Rydberg blockade on a four-armed star, at detuning Δ = 6

Among 5 atoms, the blockaded pairs are 1–2, 1–3, 1–4, 1–5. No such pair may be doubly excited. In units of half the Rabi frequency, H = −Σ σˣᵢ − Δk on the allowed configurations, where k counts excited atoms and Δ = 6. Bound the lowest energy E₀.

Bounds, including those on Hψ/ψ, ⟨k⟩ and the cliques' levels, are rounded outwards (lower ones down, upper ones up). Widths come from the printed bounds.

Keeping the blockade only inside the cliques {1,2}, {3}, {4}, {5} enlarges the space, which can only lower the energy. Each clique is then a superatom whose drive grows as √size, with lowest level −(6 + √(36 + 4×2))/2 > −6.317 and −(6 + √(36 + 4×1))/2 > −6.163, so E₀ ≥ −6.317 − 3×6.163 = −24.806.

Off-diagonal elements are ≤ 0, so E₀ ≥ min Hψ/ψ for any ψ > 0 (Barta). The N(k) configurations with k excitations leave at most F(k) atoms free to be excited. Take ψ = 4.9ᵏ. Then Hψ/ψ (last column) is lowest for an excited set that leaves the most free:
k | N | such a set | its free atoms | F | −k/4.9 − 6k − 4.9F ≥
0 | 1 | {} | {1…5} | 5 | −24.5
1 | 5 | {2} | {3,4,5} | 3 | −20.91
2 | 6 | {2,3} | {4,5} | 2 | −22.21
3 | 4 | {2,3,4} | {5} | 1 | −23.52
4 | 1 | {2,3,4,5} | {} | 0 | −24.82
So this ψ gives E₀ ≥ −24.82. From above, ψ = 6.2ᵏ weights the rows by N×38.44ᵏ, mostly k = 3 (9.4%) and k = 4 (90.2%). The unrounded weights give ⟨k⟩ ≥ 3.898, so E₀ ≤ −(6 + 2/6.2)⟨k⟩ ≤ −24.64.

Now let ψ be any function of k. Barta gives E₀ ≥ −24.65 if every ratio r(k) = ψ(k+1)/ψ(k) has F(k)r(k) ≤ 24.65 − 6k − k/r(k−1). Rounding each down:
  r(0) = 24.65/5 → 4.93
  r(1) = (24.65 − 6 − 1/4.93)/3 → 6.149
  r(2) = (24.65 − 12 − 2/6.149)/2 → 6.162
  r(3) = (24.65 − 18 − 3/6.162)/1 → 6.163
and finally 24.65 − 24 − 4/6.163 ≈ 0.00097 ≥ 0. This is a tridiagonal eigenproblem with squared off-diagonals (k+1)F(k) = 5, 6, 6, 4. Rayleigh's upper bound replaces F(k) by its mean (k+1)N(k+1)/N(k), giving 5, 2²×6/5 ≈ 4.80, 3²×4/6 ≈ 6.00, 4²×1/4 ≈ 4.00.

Or each excited atom brings its own factor:
atoms | neighbours | factor | true occupation ≈
2, 3, 4, 5 | 2: {1} | 6.15 | 0.97
1 | 1: {2,3,4,5} | 0.054 | <0.0001
Of the 17 configurations, none is worse than the first of these three:
  none excited, all free: −0.054 − 4×6.15 ≥ −24.654
  {2,3,4,5} excited, none free: −24 − 4/6.15 ≥ −24.651
  {2,3,4} excited, {5} free: −18 − 3/6.15 − 6.15 ≥ −24.638
So E₀ ≥ −24.654, against −24.82 with one factor.

Barta's and Rayleigh's bounds, each optimized separately, with parameters counted after symmetry and widths relative to the 0.64911 that driving provably gains below −24:
  ψ(k), from the two tridiagonal eigenvalues (4 parameters): [−24.64912, −24.64887], 0.039%
  a factor per excited atom (2 parameters): [−24.6505, −24.6491], 0.22%
  × a function of k (5 parameters): [−24.649112, −24.649110], <0.001%
  eigenvector (all 17 configurations): [−24.649111, −24.649110]

Eigenvectors also give E₀ ≥ −23.6758 at Δ = 5.75 and −25.6245 at 6.25. By concavity in Δ, the ground state's ⟨k⟩ lies between 4(24.64911 − 23.6758) = 3.89324 and 4(25.6245 − 24.64911) = 3.90156. So a measurement finds the one maximum independent set with probability ≥ ⟨k⟩ − 3 ≥ 0.89324 (numerically 0.90).